A moment hierarchy for spins 1 on a trivalent cage of 4 quadrilaterals, 4 pentagons and 4 hexagons

All 20 sites have spin s = 1. H = Σ J Sᵢ·Sⱼ over 30 bonds:
J = 1 on the path 1–2–…–20, 1–5, 1–7, 2–8, 3–18, 4–12, 6–10, 9–17, 11–15, 13–19, 14–20, 16–20
It has 3.5×10⁹ states and 8 site symmetries. Enclose its ground-state energy E₀.

Bounds are rounded outwards (lower ones down, upper ones up). Gaps and percentages come from the printed bounds.

Luttinger–Tisza. As a matrix, J + diag(μ) ⪰ 0 for μ = 2.61 on {1,7,14,20}, 2.59 on {2,5,6,8,13,15,16,19} and 2.63 on {3,4,9,10,11,12,17,18}. Then H + ½Σ μSᵢ² is a sum of squares, and E₀ ≥ −½Σ μ s(s+1) = −½(4×2.61×2 + 8×2.59×2 + 8×2.63×2) ≥ −52.200. With s² instead, unentangled states have ⟨H⟩ ≥ −26.100.

Or split H into solvable pieces and their symmetry images, and add up the minima. S(A) sums the spins on the sites A:
  0.5 S₁·S(2,5,7) ≥ −0.5×1×(3 + 1) = −2; likewise S₇·S(1,6,8), S₁₄·S(13,15,20) and S₂₀·S(14,16,19)
  0.5 S₂·S(1,3,8) ≥ −0.5×1×(3 + 1) = −2 [8 images]
  0.5 S₃·S(2,4,18) ≥ −0.5×1×(3 + 1) = −2 [8 images]
Pairs in several pieces get their full J: 2×0.5 = 1 on 1–2, 1–7, 2–3, 2–8, 3–4, 3–18 (and pairs equivalent by symmetry). So E₀ ≥ −4×2 − 8×2 − 8×2 = −40. Luttinger–Tisza's optimum would make 0.5 S₃·S(2,4,18) ≈ −2.63, below its minimum.

Singlets on 1–7, 2–8, 3–18, 4–12, 5–6, 9–17, 10–11, 13–19, 14–20, 15–16 give E₀ ≤ −10×2 = −20.

Matrix-product states of spin 0 keeping 10, 30, 100 and 300 multiplets (13 s) certify E₀ ≤ −34.060, −34.341, −34.365 and −34.365. From below, minimize ⟨H⟩ over moments that obey ⟨O†O⟩ ≥ 0 for O in a growing span of operators, and two commutator conditions that any ground state meets. Quadratics are Sᵢ·Sⱼ, Sᵢ×Sⱼ and the symmetric traceless tensors SᵢᵃSⱼᵇ (also with i = j). Gaps are relative to the best trial energy, −34.365:
  the identity and the 20 spins, which is Luttinger–Tisza with the best μ (30 moments, <0.1 s): E₀ ≥ −52.184, gap 52%
  + quadratics on the 30 bonds (309 moments, 0.2 s): E₀ ≥ −36.166, gap 5.2%
  + quadratics on 82 pairs within distance 2 (1231 moments, 3 s): E₀ ≥ −35.838, gap 4.3%
  + quadratics on all 190 pairs (2390 moments, 17 s): E₀ ≥ −35.530, gap 3.4%
  + ⟨[H, Sᵢ·Sⱼ×Sₖ]⟩ = 0 (2390 moments, 18 s): E₀ ≥ −35.505, gap 3.3%
  + ⟨[O†, [H, O]]⟩ ≥ 0 (2390 moments, 47 s): E₀ ≥ −35.245, gap 2.6%
So −1.7623 ≤ E₀/20 ≤ −1.7182. Entanglement gains at least −26.1 + 34.365 = 8.265, and the enclosure's width, 0.88, is 11% of that.

The quadratics gain 16.654 in reaching −35.530. That bound falls to −36.752 (7% of the gain lost) without Sᵢ·Sⱼ, falls to −42.778 (44% of the gain lost) without Sᵢ×Sⱼ and falls to −35.601 (under 1% of the gain lost) without the tensors.

Uncertified mean ⟨Sᵢ·Sⱼ⟩ in the last relaxation (trial state in brackets), for 58 of the 190 pairs:
  distance 1: −1.114 (−1.063) on 8 pairs like 1–2, −1.386 (−1.399) on 2 pairs like 1–7, −1.047 (−0.992) on 8 pairs like 2–3, −1.367 (−1.375) on 4 pairs like 2–8, −1.109 (−1.113) on 4 pairs like 3–4, −1.320 (−1.294) on 4 pairs like 3–18
  distance 2: 0.281 (0.237) on 8 pairs like 1–3
  distance 3: −0.265 (−0.228) on 8 pairs like 1–9
  distance 4: 0.193 (0.139) on 8 pairs like 1–11
  distance 5: −0.002 (−0.001) on 4 pairs like 1–14
The pieces' gap of 16% arises as the trial state's unrounded correlations give 0.5 S₁·S(2,5,7) ≈ −1.76 against −2, 0.5 S₂·S(1,3,8) ≈ −1.71 against −2 and 0.5 S₃·S(2,4,18) ≈ −1.70 against −2.

With ⟨H⟩ at most the trial energy, quadratics and commutators certify that in any ground state ⟨Sᵢ·Sⱼ⟩, averaged over the 8 pairs like 2–3, is in [−1.357, −0.652], out of [−2, 1]. Likewise S(S+1) ≤ 6.4, so the total spin is at most 2.